The equation of state of the Hubbard model on the two-leg ladder

Spin-½ electrons move on an infinite one-dimensional lattice with sites A and B in each cell. Each cell's bonds, with the far end's cell offset in brackets, are of two types:
  α (legs): A–A(1), B–B(1), with t = 1
  β (rungs): A–B, with t = 0.7
Each site has three bonds.

  H = −Σ_bonds t T_ij + Σ_sites U d_i,

with T_ij = Σ_σ (c†_iσ c_jσ + h.c.), n_i = n_i↑ + n_i↓ and d_i = n_i↑ n_i↓. Here U = 12. Let e(n) be the ground-state energy per site at n electrons per site. What do bounds on it prove about the chemical potential, the charge gap at n = 1/2 and phase separation?

Bounds are rounded outwards (lower ones down, upper ones up), the lines' intercepts down and trial values Φ up; a tiny safety margin can shift even round values. Percentages come from the printed numbers.

Lower bounds come from Anderson's argument. In a symmetry-averaged state equivalent terms have equal means, so one cell of H − μ Σ n_i has the same mean as any cluster operator h with the same total coefficient for each type of term. That mean is at least the lowest level of h over all particle numbers. All sites are equivalent. The coefficients are optimized on the sites A0 A1 B1 A2, and then on A0 B0 A1 B1 A2 B2 A3 B3, there with T_ij and S_i·S_j allowed on further pairs (S_i the spin at i), in 5 s a point. Sites are named by position, so B1 is site B of cell 1. Upper bounds are from matrix-product states of bond dimension up to 56. The gap between the two is given relative to the energy that the upper bound gains over uncorrelated sites, filled at random so as to minimize just the on-site terms.

At n = 1/2, with sites numbered from 1 as listed, the coefficients on four sites, at μ = 0, round to
  h = −2(T_12 + T_24)/2 − 0.7 T_23 + 8.05(d_1 + d_4)/2 + 13.2 d_2 + 2.75 d_3 − 0.22(n_1 + n_4)/2 + 0.45 n_2 − 0.23 n_3.
With 0, 1, 2, … electrons the lowest levels are about 0.00, −1.45, −2.103, −2.070, −1.14, 1.45, 5.13, 10.11, 24.00. The proved minimum gives e ≥ −2.1027/2 ≥ −1.052.

The table's other lower bounds, including all those on 8 sites, come from separate certificates that are not shown. Unless stated otherwise, what follows uses the better lower bound in each row. Each certificate holds at every density, as a line of slope μ below e(n).
n | lower bound, 4 sites | lower bound, 8 sites | upper bound | uncorrelated sites | gap | the better bound's line
1/6 | −0.451 | −0.433 | −0.413 | 0 | 4.8% | −0.056 − 2.264n
1/4 | −0.676 | −0.619 | −0.570 | 0 | 8.6% | −0.072 − 2.188n
1/3 | −0.812 | −0.725 | −0.684 | 0 | 6.0% | −0.357 − 1.104n
1/2 | −1.052 | −0.845 | −0.777 | 0 | 8.8% | −0.8 − 0.091n
2/3 | −0.983 | −0.802 | −0.728 | 0 | 10% | −1.152 + 0.525n
3/4 | −0.897 | −0.751 | −0.656 | 0 | 14% | −1.546 + 1.059n
1 | −0.341 | −0.277 | −0.254 | 0 | 9.1% | −6.328 + 6.051n
7/6 | 1.251 | 1.380 | 1.454 | 2.000 | 14% | −10.713 + 10.365n
5/4 | 2.103 | 2.249 | 2.344 | 3.000 | 14% | −11.406 + 10.924n
Exactly, e(0) = 0 and e(2) = 12.

Since e is convex, its slopes on either side of n lie between those of any chords to a lower and a higher density. The best chords give:
  n = 1/6: μ ≥ (−0.433 − 0)/(1/6) ≥ −2.60 and μ ≤ (−0.570 + 0.433)/(1/12) ≤ −1.64
  n = 1/4: μ ≥ (−0.619 + 0.413)/(1/12) ≥ −2.48 and μ ≤ (−0.684 + 0.619)/(1/12) ≤ −0.78
  n = 1/3: μ ≥ (−0.725 + 0.570)/(1/12) ≥ −1.86 and μ ≤ (−0.777 + 0.725)/(1/6) ≤ −0.31
  n = 1/2: μ ≥ (−0.845 + 0.684)/(1/6) ≥ −0.97 and μ ≤ (−0.728 + 0.845)/(1/6) ≤ 0.71
  n = 2/3: μ ≥ (−0.802 + 0.777)/(1/6) ≥ −0.15 and μ ≤ (−0.254 + 0.802)/(1/3) ≤ 1.65
  n = 3/4: μ ≥ (−0.751 + 0.777)/0.25 ≥ 0.10 and μ ≤ (−0.254 + 0.751)/0.25 ≤ 1.99
  n = 1: μ ≥ (−0.277 + 0.656)/0.25 ≥ 1.51 and μ ≤ (1.454 + 0.277)/(1/6) ≤ 10.39
  n = 7/6: μ ≥ (1.380 + 0.254)/(1/6) ≥ 9.80 and μ ≤ (2.344 − 1.380)/(1/12) ≤ 11.57
  n = 5/4: μ ≥ (2.249 + 0.254)/0.25 ≥ 10.01 and μ ≤ (12 − 2.249)/0.75 ≤ 13.01
The charge gap at n = 1/2, the jump of the slope, is at most 0.71 + 0.97 = 1.68. Chords cannot show that it is positive.

If two densities coexist, e is linear between them. That rules out these pairs, and any that enclose them:
  0 and 1/4: mixed with weights 1/3 and 2/3, they have energy at least −0.4127, but e(1/6) ≤ −0.413;
  1/6 and 1/2: mixed with weights 1/2 and 1/2, they have energy at least −0.639, but e(1/3) ≤ −0.684;
  1/3 and 2/3: mixed with weights 1/2 and 1/2, they have energy at least −0.764, but e(1/2) ≤ −0.777;
  1/2 and 1: mixed with weights 1/2 and 1/2, they have energy at least −0.561, but e(3/4) ≤ −0.656;
  3/4 and 7/6: mixed with weights 2/5 and 3/5, they have energy at least 0.527, but e(1) ≤ −0.254;
  7/6 and 2: mixed with weights 9/10 and 1/10, they have energy at least 2.442, but e(5/4) ≤ 2.344.

At a given μ the density minimizes e − μn. A line a + sn and a trial value Φ of e − μn then require a + (s − μ)n ≤ Φ.
  At μ = 0.5 the state with n = 2/3 reaches −1.061, so n ≥ (−1.061 + 0.800)/(−0.091 − 0.5) ≥ 0.44 and n ≤ (−1.061 + 1.546)/(1.059 − 0.5) ≤ 0.87.
  At μ = 3 the state with n = 1 reaches −3.254, so n ≥ (−3.254 + 1.546)/(1.059 − 3) ≥ 0.87 and n ≤ (−3.254 + 6.328)/(6.051 − 3) ≤ 1.01.
  At μ = 5.5 the state with n = 1 reaches −5.754, so n ≥ (−5.754 + 1.546)/(1.059 − 5.5) ≥ 0.94 and n ≤ (−5.754 + 10.713)/(10.365 − 5.5) ≤ 1.02.
  At μ = 8.5 the state with n = 1 reaches −8.754, so n ≥ (−8.754 + 6.328)/(6.051 − 8.5) ≥ 0.99 and n ≤ (−8.754 + 10.713)/(10.365 − 8.5) ≤ 1.06.